One electron in SiH₂¹⁵⁺, with neighbouring nuclei 0.5 bohr apart

Nuclei of charges 14, 1 and 1 are fixed with the last two 0.5 bohr from the first, at a right angle. In atomic units and in the continuum, an electron has h = −∇²/2 − Σ Zₖ/rₖ. Bound its lowest level E.

Final and intermediate bounds are rounded outwards (lower ones down, upper ones up), with their coefficients rounded in the safe direction and distances between nuclei down. Gaps come from the printed bounds.

1. The united atom. With kinetic shares 7/8, 1/16, 1/16, h is an average of atoms of charge 16, so E ≥ −16²/2 = −128.

2. A ball around each nucleus. For any vector field F, −∇² ≥ div F − F². Take F outward, of size Z(1 − x²) with x = r/a, in disjoint balls of radius a, and zero outside. In a ball that leaves the potential −W, with W ≤ Z²(1 − x²)²/2 + 2Zx/a + Σ Zₖ/(dₖ − ax), summed over the other nuclei at distances dₖ. That sum is convex, so it lies below its chord. The resulting quartic is convex for x ≥ 0.6, and below that x² − x⁴/2 ≥ 0.82x². Outside the balls the attraction is harmonic, so it peaks on a surface, where it's below W. Hence E ≥ −max W.
Nucleus 1, a = 0.4: the chord runs from 2/0.5 = 4 to 2/0.1 = 20, so
W ≤ 102 + 86x − 196x² + 98x⁴ ≤ max(102 + 86²/(4·160.72), 90) ≤ 113.6.
Nuclei 2 and 3, a = 0.1: the chord runs from 14/0.5 + 1/0.7071 ≤ 29.42 to 14/0.4 + 1/0.6071 ≤ 36.65, so
W ≤ 29.92 + 27.23x − x² + x⁴/2 ≤ max(29.92 + 0.6·27.23 − 0.36·0.82, 56.65) ≤ 56.7.
So E ≥ −113.6.

3. A trial state. Put e^(−s) at nucleus 1, with s = 14r. Its kinetic energy is (1/2)·14², and its potential is 14·v(s), with v = 1/s − (1/s + 1)e^(−2s).
Charge 14 at the centre: v = 1.
Charge 2 at distance 0.5: s = 7 and v ≥ 0.14285.
So E ≤ (1/2)·14² − 14·(14 + 2·0.14285) ≤ −101.9.

Result: −113.6 ≤ E ≤ −101.9. Relative to the trial state's total binding, 101.9, the gaps are 25.6% (united atom) and 11.5% (balls). The nuclei repel by 28/0.5 + 1/(0.5√2) ≥ 57.4, so the total is at least −56.2, above the −98 of separated nuclei.

Second case. Nuclei of charges 14, 1 and 1 are fixed with the last two 0.8 bohr from the first, at a right angle.

1. The united atom. As in the last case.

2. A ball around each nucleus.
Nucleus 1, a = 0.64: the chord runs from 2/0.8 = 2.5 to 2/0.16 = 12.5, so
W ≤ 100.5 + 53.75x − 196x² + 98x⁴ ≤ max(100.5 + 53.75²/(4·160.72), 56.25) ≤ 105.0.
Nuclei 2 and 3, a = 0.16: the chord runs from 14/0.8 + 1/1.131 ≤ 18.39 to 14/0.64 + 1/0.971 ≤ 22.91, so
W ≤ 18.89 + 17.02x − x² + x⁴/2 ≤ max(18.89 + 0.6·17.02 − 0.36·0.82, 35.41) ≤ 35.5.
So E ≥ −105.

3. A trial state. Put e^(−s) at nucleus 1, with s = 14r. Its kinetic energy is (1/2)·14², and its potential is 14·v(s), with v = 1/s − (1/s + 1)e^(−2s).
Charge 14 at the centre: v = 1.
Charge 2 at distance 0.8: s = 11.2 and v ≥ 0.089285.
So E ≤ (1/2)·14² − 14·(14 + 2·0.089285) ≤ −100.4.

Result: −105 ≤ E ≤ −100.4. Relative to the trial state's total binding, 100.4, the gaps are 27.5% (united atom) and 4.6% (balls). The nuclei repel by 28/0.8 + 1/(0.8√2) ≥ 35.8, so the total is at least −69.2, above the −98 of separated nuclei.

Third case. Nuclei of charges 14, 1 and 1 are fixed with the last two 1.2 bohr from the first, at a right angle.

1. The united atom. As in the last case.

2. A ball around each nucleus.
Nucleus 1, a = 0.96: the chord runs from 2/1.2 ≤ 1.667 to 2/0.24 ≤ 8.334, so
W ≤ 99.667 + 35.84x − 196x² + 98x⁴ ≤ max(99.667 + 35.84²/(4·160.72), 37.507) ≤ 101.67.
Nuclei 2 and 3, a = 0.24: the chord runs from 14/1.2 + 1/1.697 ≤ 12.26 to 14/0.96 + 1/1.457 ≤ 15.27, so
W ≤ 12.76 + 11.35x − x² + x⁴/2 ≤ max(12.76 + 0.6·11.35 − 0.36·0.82, 23.61) = 23.61.
So E ≥ −101.67.

3. A trial state. Put e^(−s) at nucleus 1, with s = 14r. Its kinetic energy is (1/2)·14², and its potential is 14·v(s), with v = 1/s − (1/s + 1)e^(−2s).
Charge 14 at the centre: v = 1.
Charge 2 at distance 1.2: s = 16.8 and v ≥ 0.059523.
So E ≤ (1/2)·14² − 14·(14 + 2·0.059523) ≤ −99.66.

Result: −101.67 ≤ E ≤ −99.66. Relative to the trial state's total binding, 99.66, the gaps are 28.4% (united atom) and 2.0% (balls). The nuclei repel by 28/1.2 + 1/(1.2√2) ≥ 23.92, so the total is at least −77.75, above the −98 of separated nuclei.